Temple's inequality by Wick ordering in two dimensions

(a) A particle in two dimensions has H = −∇² + V with V = x⁴ + y⁴/2 + 2x²y + x² + y² (ħ²/2m = 1). E₀ is its lowest energy. Enclose E₀ from the mean and variance of H in a Gaussian.
(b) As in (a), with V = x⁴ + y⁴ + 2x²y + x² + y².
(c) As in (a), with V = x⁴ + 2y⁴ + 2x²y + x² + y².

Bounds are rounded outwards (lower ones down, upper ones up), and energy variances are rounded up. Gaps and percentages come from the rounded numbers as printed.

(a) The ground state is unchanged by every reversal of coordinates that keeps V; let E₁ be the next such level. With V₀ = 4x²/9 + 16y²/9,
  V − V₀ = (x² − y²/3 + y/3 − 1/18)² + (7/18)(y² + 2y/7 − 31/21)² + (2/3)(xy + x)² + (4/21)(y + 23/24)² − 443/432
V₀'s first such excited state is the one that grows as x² times its Gaussian, at 2/3 + 4/3 + 4/3 + 4/3 = 14/3, so E₁ ≥ 14/3 − 443/432 > 18/5 = ρ. If E₁ ≥ ρ, then (H − E₀)(H − ρ) ≥ 0, so a state of mean energy η < ρ and variance σ² gives Temple's bounds η − σ²/(ρ − η) ≤ E₀ ≤ η.

If a Gaussian φ² gives x the variance α, the Wick powers :x²: = x² − α, :x³: = x³ − 3αx and :x⁴: = x⁴ − 6αx² + 3α² are orthogonal, with ⟨(:xⁿ:)²⟩ = n!αⁿ. Mixed powers are their products. In them, the constant term of Hφ/φ is η and the rest gives σ².

Take φ = e^(−x² − y²), with variances (1/4, 1/4). Then
  Hφ/φ = x⁴ + y⁴/2 + 2x²y − 3x² − 3y² + 4
    = :x⁴: + (1/2):y⁴: + 2:x²y: − (3/2):x²: − (9/4):y²: + (1/2):y: + 89/32
  σ² = (3/32) + (1/2)²(3/32) + 2²(1/32) + (3/2)²(1/8) + (9/4)²(1/8) + (1/2)²(1/4) ≤ 1.22
with 52% of that from :y²:. So η = 89/32 and E₀ ≥ 89/32 − 1.22/(18/5 − 89/32) = 27063/20960 > 1.29.

Take φ = e^(−7x²/8 − 3y²/4), with variances (2/7, 1/3). Then
  Hφ/φ = x⁴ + y⁴/2 + 2x²y − 33x²/16 − 5y²/4 + 13/4
    = :x⁴: + (1/2):y⁴: + 2:x²y: − (39/112):x²: − (1/4):y²: + (4/7):y: + 1041/392
  σ² = (384/2401) + (1/2)²(8/27) + 2²(8/147) + (39/112)²(8/49) + (1/4)²(2/9) + (4/7)²(1/3) ≤ 0.595
with 37% of that from :x²y:. So η = 1041/392 and E₀ ≥ 1041/392 − 0.595/(18/5 − 1041/392) > 2.02.

So 2.02 ≤ E₀ ≤ 2.66, a gap of 25% of the zero-point energy. Numerically (uncertified) E₀ ≈ 2.558. On the same scale the lower bounds 1.29 and 2.02 miss it by 50% and 21%, and the upper bounds 2.79 and 2.66 by 9.1% and 4.0%.

(b) With V₀ = x² + 9y²/4,
  V − V₀ = (x² − y²/2 − 1/2)² + (3/4)(y² − 7/6)² + (xy + x)² − 61/48
V₀'s first such excited state is the one that grows as y times its Gaussian, at 1 + 3/2 + 3 = 11/2, so E₁ ≥ 11/2 − 61/48 > 21/5 = ρ.

Take φ = e^(−x² − y²), with variances (1/4, 1/4). Then
  Hφ/φ = x⁴ + y⁴ + 2x²y − 3x² − 3y² + 4
    = :x⁴: + :y⁴: + 2:x²y: − (3/2):x²: − (3/2):y²: + (1/2):y: + 23/8
  σ² = (3/32) + (3/32) + 2²(1/32) + (3/2)²(1/8) + (3/2)²(1/8) + (1/2)²(1/4) ≤ 0.938
with 30% of that from :x²:. So η = 23/8 and E₀ ≥ 23/8 − 0.938/(21/5 − 23/8) = 22971/10600 > 2.16.

Take φ = e^(−5x²/6 − 5y²/6), with variances (3/10, 3/10). Then
  Hφ/φ = x⁴ + y⁴ + 2x²y − 16x²/9 − 16y²/9 + 10/3
    = :x⁴: + :y⁴: + 2:x²y: + (1/45):x²: + (1/45):y²: + (3/5):y: + 421/150
  σ² = (243/1250) + (243/1250) + 2²(27/500) + (1/45)²(9/50) + (1/45)²(9/50) + (3/5)²(3/10) ≤ 0.713
with 30% of that from :x²y:. So η = 421/150 and E₀ ≥ 421/150 − 0.713/(21/5 − 421/150) > 2.29.

So 2.29 ≤ E₀ ≤ 2.81, a gap of 19% of the zero-point energy. Numerically (uncertified) E₀ ≈ 2.727. On the same scale the lower bounds 2.16 and 2.29 miss it by 21% and 16%, and the upper bounds 2.88 and 2.81 by 5.6% and 3.0%.

(c) With V₀ = x² + 4y²,
  V − V₀ = (x² − y²/2 − 1/2)² + (7/4)(y² − 1)² + (xy + x)² − 2
V₀'s first such excited state is the one that grows as x² times its Gaussian, at 1 + 2 + 2 + 2 = 7, so E₁ ≥ 7 − 2 = 5 = ρ.

Take φ = e^(−x² − y²), with variances (1/4, 1/4). Then
  Hφ/φ = x⁴ + 2y⁴ + 2x²y − 3x² − 3y² + 4
    = :x⁴: + 2:y⁴: + 2:x²y: − (3/2):x²: + (1/2):y: + 49/16
  σ² = (3/32) + 2²(3/32) + 2²(1/32) + (3/2)²(1/8) + (1/2)²(1/4) ≤ 0.938
with 40% of that from :y⁴:. So η = 49/16 and E₀ ≥ 49/16 − 0.938/(5 − 49/16) > 2.57.

So 2.57 ≤ E₀ ≤ 3.07, a gap of 17% of the zero-point energy. Numerically (uncertified) E₀ ≈ 2.958. On the same scale the lower bound misses it by 13%, and the upper by 3.8%.